Bose–Hubbard model on the body-centred tetragonal lattice at fixed chemical potential: moment bootstrap

Each site of the infinite body-centred tetragonal lattice (square layers, each site above the centre of a square) holds any number of bosons, n = b†b. A site has 4 in-plane bonds and 8 interlayer bonds.
H = −Σ_in-plane (b_i†b_j + h.c.) − 2 Σ_interlayer (b_i†b_j + h.c.) + 20 Σ n_i(n_i − 1) − 3 Σ n_i.
Bound e, the lowest energy per site over all particle numbers.

Bounds and proved ranges are rounded outwards (lower ends down, upper ends up). Gaps come from the rounded bounds.

For a first lower bound, dropping (b_i − b_j)†(b_i − b_j) ≥ 0 from every bond leaves 20n(n − 1) − 23n on each site. For n = 0, 1, 2, … this convex function starts 0, −23, −6, 51, so e ≥ −23.

Trial states give the upper bounds −10.90 from a mean-field product with ⟨n⟩ = 0.86 and |⟨b⟩| = 0.83; −10.94 from a product of clusters of 4 sites.

The bootstrap works with the moments of a large periodic lattice's ground state, which stays a ground state when averaged over the space group, complex conjugation and the global phase. Let 1 be a neighbour of site 0 across an in-plane bond and 2 be a neighbour across an interlayer bond, and average over the choices. Then
e = −3⟨n⟩ + 20⟨b†²b²⟩ − 4⟨b₀†b₁⟩ − 16⟨b₀†b₂⟩.
Minimizing this under constraints that the ground state obeys gives a lower bound. For any operators O, the matrix ⟨O†O′⟩ is positive (positivity), and ⟨[H, O]⟩ = 0 (stationarity). As no O can lower the energy, the matrix G(O, O′) = ½⟨O†[H, O′] + O′†[H, O]⟩ is positive too (stability). For example,
G(b, b) = 3⟨n⟩ − 40⟨b†²b²⟩ + 4⟨b₀†b₁⟩ + 16⟨b₀†b₂⟩
G(b†, b†) = −3 + 77⟨n⟩ + 40⟨b†²b²⟩ − 4⟨b₀†b₁⟩ − 16⟨b₀†b₂⟩
G(n, n) = 4⟨b₀†b₁⟩ + 16⟨b₀†b₂⟩
G(b², b²) = −34⟨b†²b²⟩ − 80⟨b†³b³⟩ + 8⟨b₀†²b₀b₁⟩ + 32⟨b₀†²b₀b₂⟩
G(b†b², b†b²) = −37⟨b†²b²⟩ − 117⟨b†³b³⟩ − 40⟨b†⁴b⁴⟩ + 8⟨b₀†²b₀b₁⟩ + 32⟨b₀†²b₀b₂⟩ + 4⟨b₀†³b₀²b₁⟩ + 16⟨b₀†³b₀²b₂⟩
G(b†², b†²) = 68 + 616⟨n⟩ + 514⟨b†²b²⟩ + 80⟨b†³b³⟩ − 16⟨b₀†b₁⟩ − 64⟨b₀†b₂⟩ − 8⟨b₀†²b₀b₁⟩ − 32⟨b₀†²b₀b₂⟩
G(b, b†b²) = −37⟨b†²b²⟩ − 40⟨b†³b³⟩ + 4⟨b₀†²b₀b₁⟩ + 16⟨b₀†²b₀b₂⟩

The first rung is positivity for the operators 1, b₀², b₀³, and b, b† and n on site 0 and its 12 neighbours. Later rungs add stationarity and stability, which grow with the moments in use, and these groups of operators with their adjoints (not counting any that the first rung has):
hops (24 operators): b_i†b_j, n_j on bonds at site 0
cubics (122 operators): b_i, n_i b_i, n_i b_j, b_i†b_j² on the hops' bonds
pairs (49 operators): b_i², b_i b_j there
quartics (73 operators): b_i†²b_i², b_i†²b_i b_j, n_i n_j there
integers: ⟨O†(n₀ − m)(n₀ − m − 1)O′⟩ is positive, for m = 0…3 and O of degree 2 or less
Each dual certificate is checked in interval arithmetic. Its residual is controlled by a priori bounds ⟨b†ᵏbᵏ⟩ ≤ 1.6, 0.91, 0.75, 0.70, … for k = 1, 2, …, which follow from G(bᵏ, bᵏ) ≥ 0.

Each row keeps the earlier constraints. Where there was a choice, the first column shows the gap that each candidate would leave, and the best was taken. Gaps to −10.94 are relative to the size of the best trial state's hopping energy, which is 13.9.
gap if added | added | moments | largest matrix | e ≥ | gap | seconds (other candidates excluded)
– | first rung | 19 | 14 | −23.12 | 88% | 0.04
– | stationarity and stability | 36 | 14 | −23.12 | 88% | 0.04
hops 16%, cubics 11%, pairs 87%, quartics 69%, integers 87%* | cubics | 202 | 74 | −12.51 | 11% | 0.4
hops 7.5%, pairs 10%, quartics 8.4%, integers 8.3% | hops | 399 | 74 | −11.98 | 7.5% | 1
pairs 6.9%, quartics 5.3%, integers 7.5%* | quartics | 2486 | 111 | −11.68 | 5.3% | 63
pairs 5.1%, integers 5.0% | integers | 2486 | 111 | −11.64 | 5.0% | 86
– | pairs | 2486 | 111 | −11.63 | 5.0% | 98
The last rung has 110 stationarity equations. Its gap is 11% without stability, 7.3% without hops, 6.9%* without quartics, 5.5% without cubics, 5.1% without integers and still 5.0% without pairs or without stationarity. An asterisk means that the solver stalled short of the optimum, and the entry is the best that was certified with those constraints or some of them.

Some optimal moments of the first and last rungs follow. They are uncertified, and quantities at an optimum use their unrounded values. Extremizing a moment on the last rung, with the energy held below the best trial state's, proves a range for it. A dash marks a first-rung moment that isn't in e, or a range that wasn't calculated.
moment | first rung | last rung | proved range
⟨n⟩ | 1.07 | 0.88 | 0.78 to 0.97
⟨b†²b²⟩ | 0.08 | 0.27 | 0.18 to 0.33
⟨b₀†b₁⟩ | 1.07 | 0.71 | 0.56 to 0.77
⟨b₀†b₂⟩ | 1.075 | 0.718 | –
⟨n₀n₁⟩ | – | 0.756 | –
⟨b†³b³⟩ | – | 0.038 | –
At the last optimum, G(b, b†b²)² ≤ G(b, b) G(b†b², b†b²) reads 3.38² ≤ 6.28 × 3.25. The density is strictly between 0 and 1, which excludes a Mott insulator of integer filling. In all, −11.63 ≤ e ≤ −10.94. Fitted to the last rung's moments, the operator A ≈ b₀ + 0.96n₀b₀ + 0.065 Σ_in-plane b_j − 0.12 Σ_interlayer b_j + 0.034n₀ Σ_in-plane b_j − 0.0036n₀ Σ_interlayer b_j + 0.0051 Σ_in-plane n_j b_j − 0.2 Σ_interlayer n_j b_j has ⟨A†A⟩ = 0.00030 before rounding, against 0.88 for its first term alone, so its square is a nearly tight constraint.

With stationarity, stability, cubics, hops and quartics added, at other chemical potentials:
coefficient of Σ n | e ≥ | trial state's e | ⟨n⟩
17 | −0.35 | −0.22 | 0.07 to 0.23
7 | −4.29 | −3.80 | 0.45 to 0.67
−13 | −21.73 | −20.91 | 1.02 to 1.23
−23 | −34.43 | −33.49 | 1.28 to 1.50